Replacing the long-range repulsion in a C₁₂H₁₂ hydrocarbon with one octagon by a short-range lower bound

The molecule is C₁₂H₁₂, with the SMILES C=CC=CC1=CC=CC=CC=C1. Its 12 carbons, numbered in that order, have one π orbital each, and the 12 bonds are 1–2–…–12 and 5–12. The Hamiltonian is H = −Σ tᵢⱼhᵢⱼ + U Σ nᵢ↑nᵢ↓ + Σ Vᵢⱼ(nᵢ − 1)(nⱼ − 1), where hᵢⱼ = Σσ (c†ᵢσ cⱼσ + h.c.) hops along a bond. The hopping tᵢⱼ is 2.6 eV on 1–2 and 3–4, 2.2 eV on 2–3 and 4–5, and 2.4 eV on the other bonds, with U = 11.26 eV. The geometry is idealized as flat, with bonds of 1.4 Å, regular rings, radial bonds from the rings and 120° angles in the chains; 1–2–3–4, 2–3–4–5 and 3–4–5–12 are trans. The last sum has each pair of atoms once. At r Å apart, Vᵢⱼ is Ohno's form U/√(1 + (Ur/14.4)²) rounded to 0.01 eV, which at the shortest distances gives 7.59 eV at 1.40 Å, 5.42 eV at 2.33 Å and 5.25 eV at 2.425 Å.

E₀ is the lowest energy of this finite Pariser–Parr–Pople model with 12 π electrons. How much of the repulsion can a short-range model keep, while staying below it as an operator?

Bounds are rounded outwards (lower ones down, upper ones up), and the uniform repulsion W is rounded down. Errors come from the printed numbers.

Up to one-body terms the repulsion is ½Σᵢⱼ Vᵢⱼnᵢnⱼ, with Vᵢᵢ = U. Some of its rows are:
atom 1: 11.26, 7.59, 5.25, 3.67, 2.87, 2.86, 2.33, 1.92, 1.73, 1.73, 1.92, 2.34
atom 2: 7.59, 11.26, 7.59, 5.25, 3.67, 3.40, 2.61, 2.13, 1.95, 2.00, 2.30, 2.93
atom 3: 5.25, 7.59, 11.26, 7.59, 5.25, 4.91, 3.45, 2.68, 2.39, 2.43, 2.81, 3.74
atom 4: 3.67, 5.25, 7.59, 11.26, 7.59, 5.42, 3.67, 2.95, 2.76, 2.95, 3.67, 5.42
atom 5: 2.87, 3.67, 5.25, 7.59, 11.26, 7.59, 4.99, 3.98, 3.72, 3.98, 4.99, 7.59
atom 6: 2.86, 3.40, 4.91, 5.42, 7.59, 11.26, 7.59, 4.99, 3.98, 3.72, 3.98, 4.99

Put xᵢ = nᵢ − 1, so that Σxᵢ = 0; all eigenvalues below are on such neutral vectors. If V − W is positive semidefinite on them, dropping ½x·(V − W)x can only lower the energy. This is Onsager's argument, and it leaves the repulsion W and a one-body potential. The simpler model's ground state, tried in the full H, also gives an upper bound. A uniform on-site W can be as large as V's least eigenvalue, 1.752 eV, whose charge pattern is (0.01, −0.04, 0.14, −0.21, 0.49, −0.39, 0.32, −0.29, 0.27, −0.27, 0.30, −0.34). With W = 1.75 eV, the dropped term's mean in H's numerical ground state is spread over V's eigenvectors as follows.

eigenvalue v | ⟨x²⟩ along it | ½(v − 1.75)⟨x²⟩
1.752 | 0.6504 | 0.001
2.183 | 0.6025 | 0.130
2.411 | 0.5498 | 0.182
2.638 | 0.5901 | 0.262
3.401 | 0.5079 | 0.419
4.726 | 0.3620 | 0.539
5.096 | 0.3428 | 0.574
7.091 | 0.1948 | 0.520
12.478 | 0.1165 | 0.625
13.233 | 0.1258 | 0.722
21.339 | 0.0387 | 0.379

A small semidefinite program then chooses, for each of three ranges, a W that is positive semidefinite on neutral vectors and makes that mean nearly least, and V − W ⪰ 0 is checked exactly after rounding. The longest-ranged W is not shown. The table has each entry where some W isn't 0.

atom or pair | V | W on-site | W up to one bond
1 | 11.26 | 6.06 | 6.87
2 | 11.26 | 0.55 | 3.82
3 | 11.26 | 2.38 | 3.41
4 | 11.26 | 3.15 | 3.41
5 | 11.26 | 0.07 | 4.01
6 | 11.26 | 1.61 | 4.41
7 | 11.26 | 2.49 | 5.26
8 | 11.26 | 1.12 | 5.02
9 | 11.26 | 2.38 | 3.94
10 | 11.26 | 1.42 | 5.07
11 | 11.26 | 1.80 | 5.43
12 | 11.26 | 2.78 | 3.81
1–2 | 7.59 | 0 | 1.88
2–3 | 7.59 | 0 | 0.60
3–4 | 7.59 | 0 | 0.66
4–5 | 7.59 | 0 | 1.03
5–6 | 7.59 | 0 | 1.28
5–12 | 7.59 | 0 | 1.11
6–7 | 7.59 | 0 | 1.71
7–8 | 7.59 | 0 | 1.97
8–9 | 7.59 | 0 | 1.47
9–10 | 7.59 | 0 | 1.46
10–11 | 7.59 | 0 | 2.06
11–12 | 7.59 | 0 | 1.64

Each interacting model's energy is certified by Barta's inequality in Lieb's cone of spin-reflection-positive states, in about 7.8 s. The best determinant found, which breaks spin symmetry with |n↑ − n↓| up to 0.48, gives −24.030 eV, which is 1.569 eV above the last row's upper bound. Errors are measured from that bound, as shares of this correlation energy.

W | largest eigenvalue of V − W | dropped term's mean in H's state | Σ⟨nᵢ↑nᵢ↓⟩ in the simpler model | E₀ ≥ | E₀ ≤ | lower bound's error
none (Hartree) | 21.34 | 7.924 | degenerate | −35.576 | – | 636%
uniform on-site | 19.59 | 4.353 | 2.53 | −30.828 | −24.364 | 333%
on-site | 19.10 | 3.585 | 2.44 | −29.962 | −24.469 | 278%
up to one bond | 14.56 | 1.519 | 2.21 | −27.283 | −25.389 | 107%
up to two bonds | 7.89 | 0.686 | 2.11 | −26.326 | −25.553 | 46%
all of V | 0.00 | 0.000 | 2.04 | −25.600 | −25.599 | –

Cutting V off in the fluctuations x, while keeping the one-body potential, isn't safe. Taking U alone or U and the bonds' Vᵢⱼ as W leaves least eigenvalues of −9.51 and −11.01 eV in V − W, and gives energies of about −14.985 and −35.555 eV, the first of which is above E₀.